Stability against breakup of charges (−3, +4, +1, −2) of masses (10, 1.5, 1, 1) in a plane

Four point charges move in a continuous plane, with H = Σ pᵢ²/2mᵢ + Σᵢ<ⱼ qᵢqⱼ/rᵢⱼ and ħ = 1. Particles 1 to 4 have charges −3, +4, +1, −2 and masses 10, 1.5, 1, 1. E is the bottom of the spectrum, at zero total momentum. Labels such as 12 name groups of particles. Is there a bound state, and by how much?

All bounds are rounded outwards (lower ones down, upper ones up). Percentages come from the printed numbers and, except the first trial function's, are rounded down.

By the HVZ theorem the continuum starts at the lowest breakup into two fragments. A trial energy proves binding only against lower bounds on those. A fragment with no attraction counts as 0, and a pair with attraction −g/r and ν = 1/mᵢ + 1/mⱼ has −2g²/ν. Triples are bounded below by a verified local energy (Barta) or by their pairs. Upper bounds come from Gaussians or from their own breakups. Rounded outwards:
12: g = 12, ν = 23/30, energy [−375.66, −375.65]
13: g = 3, ν = 1.1, energy [−16.37, −16.36]
24: g = 8, ν = 5/3, energy −76.8
34: g = 2, ν = 2, energy −4
123: [−376.33, −375.65], not shown to be below its pair 12
124: [−386.84, −384.24], at least 2.2% below its pair 12
134: [−16.39, −16.36], not shown to be below its pair 13
234: [−76.92, −76.80], not shown to be below its pair 24

The breakups are:
fragments | their charges | energy
124 + 3 | −1, +1 | [−386.84, −384.24]
12 + 34 | +1, −1 | [−379.66, −379.65]
123 + 4 | +2, −2 | [−376.33, −375.65]
13 + 24 | −2, +2 | [−93.17, −93.16]
234 + 1 | +3, −3 | [−76.92, −76.80]
134 + 2 | −4, +4 | [−16.39, −16.36]
14 + 23 | −5, +5 | 0
The lowest is 124 + 3. If the lowest breakup has oppositely charged fragments, their 1/r tail binds them. Here every breakup is of that type. So the system is bound whatever a trial function gives.

A first trial function is exp(−Σ aᵢⱼrᵢⱼ²), with a₁₂ = 380, a₁₃ = 0.50, a₂₄ = 2.1, a₃₄ = 0.76 and the rest zero. Its kinetic energy is Σaν ≈ (380 × 23/30 + 0.50 × 1.1 + 2.1 × 5/3 + 0.76 × 2) ≈ 297. Each ⟨1/r⟩ is √(2π/Ω), where Ω is the pair's resistance in a network of conductances aᵢⱼ: Ω₁₂ = 0.002630, Ω₁₃ = 0.9459, Ω₁₄ = 0.4184, Ω₂₃ = 0.9457, Ω₂₄ = 0.4164, Ω₃₄ = 0.8595. The potential energy is −12 × 48.88 − 3 × 2.577 + 6 × 3.875 + 4 × 2.578 − 8 × 3.884 − 2 × 2.704 ≈ −597. The total, about −300, is 22% short of −386.84.

Sums of such Gaussians, with every aᵢⱼ locally optimized as a random search adds terms, under a growing cap on their widths, give in ball arithmetic the upper bounds U. Margins are relative, and rounded down.
Gaussians | U | margin below −386.84 | below −384.24 (no proof) | seconds
1 | −301 | −22.2% | −21.7% | 0.02
3 | −377 | −2.55% | −1.89% | 0.09
8 | −383 | −0.993% | −0.323% | 0.3
20 | −385.51 | −0.344% | 0.330% | 0.9
60 | −386.01 | −0.215% | 0.460% | 2.1
200 | −386.08 | −0.197% | 0.478% | 10

The system is bound, as argued above. But U doesn't get below −386.84, so no least binding energy is proved. A separate splitting of H into triples gives E ≥ −389.6, so the binding energy is at most 5.36.

In the last trial state (⟨1/r⟩ is rounded so as to raise the energy, and ⟨r⟩ is uncertified):
pairs | qᵢqⱼ | ⟨1/r⟩ | ⟨r⟩ | ⟨r⟩ of the pair alone
12 | −12 | 62.360 | 0.0321 | 0.0319
13 | −3 | 2.8195 | 0.610 | 0.183
14 | +6 | 7.5421 | 0.250 | –
23 | +4 | 2.7782 | 0.611 | –
24 | −8 | 8.1448 | 0.250 | 0.104
34 | −2 | 3.2909 | 0.603 | 0.500